Temple's bound with a proved gap for a 15-site piece of the square lattice in the Hubbard model

The sites, with one orbital each, lie on a square grid:

 1   2   3   4
 5   6   7   8   9
        10      11
        12  13  14
            15

The 18 nearest-neighbour bonds are 1–2–3–4, 5–6–7–8–9, 12–13–14, 1–5, 2–6, 3–7, 4–8, 7–10, 9–11, 10–12, 11–14 and 13–15. The Hamiltonian is H = −Σ tᵢⱼhᵢⱼ + U Σ nᵢ↑nᵢ↓, where hᵢⱼ = Σσ (c†ᵢσ cⱼσ + h.c.) hops along a bond. The hopping tᵢⱼ is 2 on 10–12, and 1 on the other bonds, with U = 2.

With four electrons and total spin 0, this finite lattice model has 4,200 multiplets, with energies E₀ ≤ E₁ ≤ …. We bound E₀ from both sides, using only products of the Hamiltonian with vectors.

Bounds are rounded outwards: lower ones (including Temple's ρ) down, and upper ones (the mean energies) up. Differences and percentages come from the printed numbers.

Temple's inequality says that a state with mean energy m and variance σ² gives E₀ ≥ m − σ²/(ρ − m), provided that m < ρ ≤ E₁. It follows from ⟨(H − E₀)(H − ρ)⟩ ≥ 0. A Ritz value for E₁ is an upper bound, so it can't serve as ρ. But the repulsion is positive, so no level Eⱼ falls as U grows, and at U = 0 all are known. The one-electron levels are ±2.8647, ±2.3168, ±1.8150, ±1.6168, ±1.0076, ±0.5286, ±0.4723 and 0. Listing their occupations from the lowest up, the free singlets begin:

level | occupations | energy
E₀ | 22 | −10.3630
E₁ | 211 | −9.8612
E₂ | 2101 | −9.6630
E₃ | 202 | −9.3594
E₄ | 121 | −9.3133
E₅ | 2011 | −9.1612

The free E₁ gives ρ = −9.862, but at U = 2 the best trial state has m = −9.7601716, which is above it. So start from E₃ ≥ −9.360 and raise U in steps, with the start and the steps planned from the numerical low spectrum up to the final U. Eⱼ ≥ x means that at most j levels lie below x, so finding i of them in a window under x leaves at most j − i below the window, there and at all larger U. Residuals verify each value to 10⁻⁴ (0.01 s in all, without the planning).

U | known | eigenvalues found below that | conclusion
0.95 | E₃ ≥ −9.360 | −9.3660 | E₂ ≥ −9.367
2 | E₂ ≥ −9.367 | −9.3776 | E₁ ≥ −9.378

So ρ = −9.378 is valid at U = 2, whereas such a chain from E₂ is estimated to end near −9.67. The trial states are Lanczos vectors grown from the free ground singlet, which has Σ⟨nᵢ↑nᵢ↓⟩ = 0.0057 + 0.0315 + 0.0279 + 0.0045 + 0.0052 + 0.0289 + 0.0485 + 0.0078 + 0.0002 + 0.1014 + 0.0001 + 0.1388 + 0.0285 + 0.0021 + 0.0009 = 0.4320, and so m ≈ −10.3630 + 2×0.4320. The tridiagonal matrix begins with −9.50, −1.70, −3.27, 3.23, 1.39 on its diagonal and 1.13, 3.30, 4.70, 6.55 beside it. Lehmann's bound is Temple's for the vector of the same Krylov space that makes it highest. Widths are shares of the 0.261 that m gains in all.

Lanczos steps | m ≥ E₀ | σ² | ρ − m | Temple | width | Lehmann | width
0 | −9.49878 | 1.28 | 0.12078 | −20.1 | 4062% | −20.1 | 4062%
1 | −9.659 | 0.215 | 0.281 | −10.43 | 295% | −10.33 | 257%
2 | −9.701 | 0.179 | 0.323 | −10.26 | 214% | −9.99 | 111%
3 | −9.722 | 0.100 | 0.344 | −10.02 | 114% | −9.86 | 53%
4 | −9.738 | 0.0552 | 0.360 | −9.90 | 62% | −9.805 | 26%
6 | −9.750 | 0.0203 | 0.372 | −9.805 | 21% | −9.770 | 7.7%
8 | −9.7560 | 0.00998 | 0.3780 | −9.783 | 10% | −9.7627 | 2.6%
10 | −9.75862 | 0.003762 | 0.38062 | −9.7686 | 3.8% | −9.7609 | 0.87%
12 | −9.75964 | 0.00152 | 0.38164 | −9.7637 | 1.6% | −9.76037 | 0.28%
15 | −9.76007 | 0.000268 | 0.38207 | −9.76078 | 0.27% | −9.76021 | 0.054%
20 | −9.7601716 | 0.0000151 | 0.3821716 | −9.760212 | 0.015% | −9.760177 | 0.0021%

Taking E₀ ≈ −9.7601716, after four steps the upper bound is off by 0.022 and Temple's by 0.14. The inequality allows the admixed states to sit at ρ, 0.382 above E₀, while their typical excitation energy σ²/(m − E₀) is 0.0552/0.022 ≈ 2.5. Temple's last bound is −9.760212, and Lehmann's best gives −9.760177 ≤ E₀ ≤ −9.7601716. This singlet is nondegenerate, with the next at least 0.3821716 higher.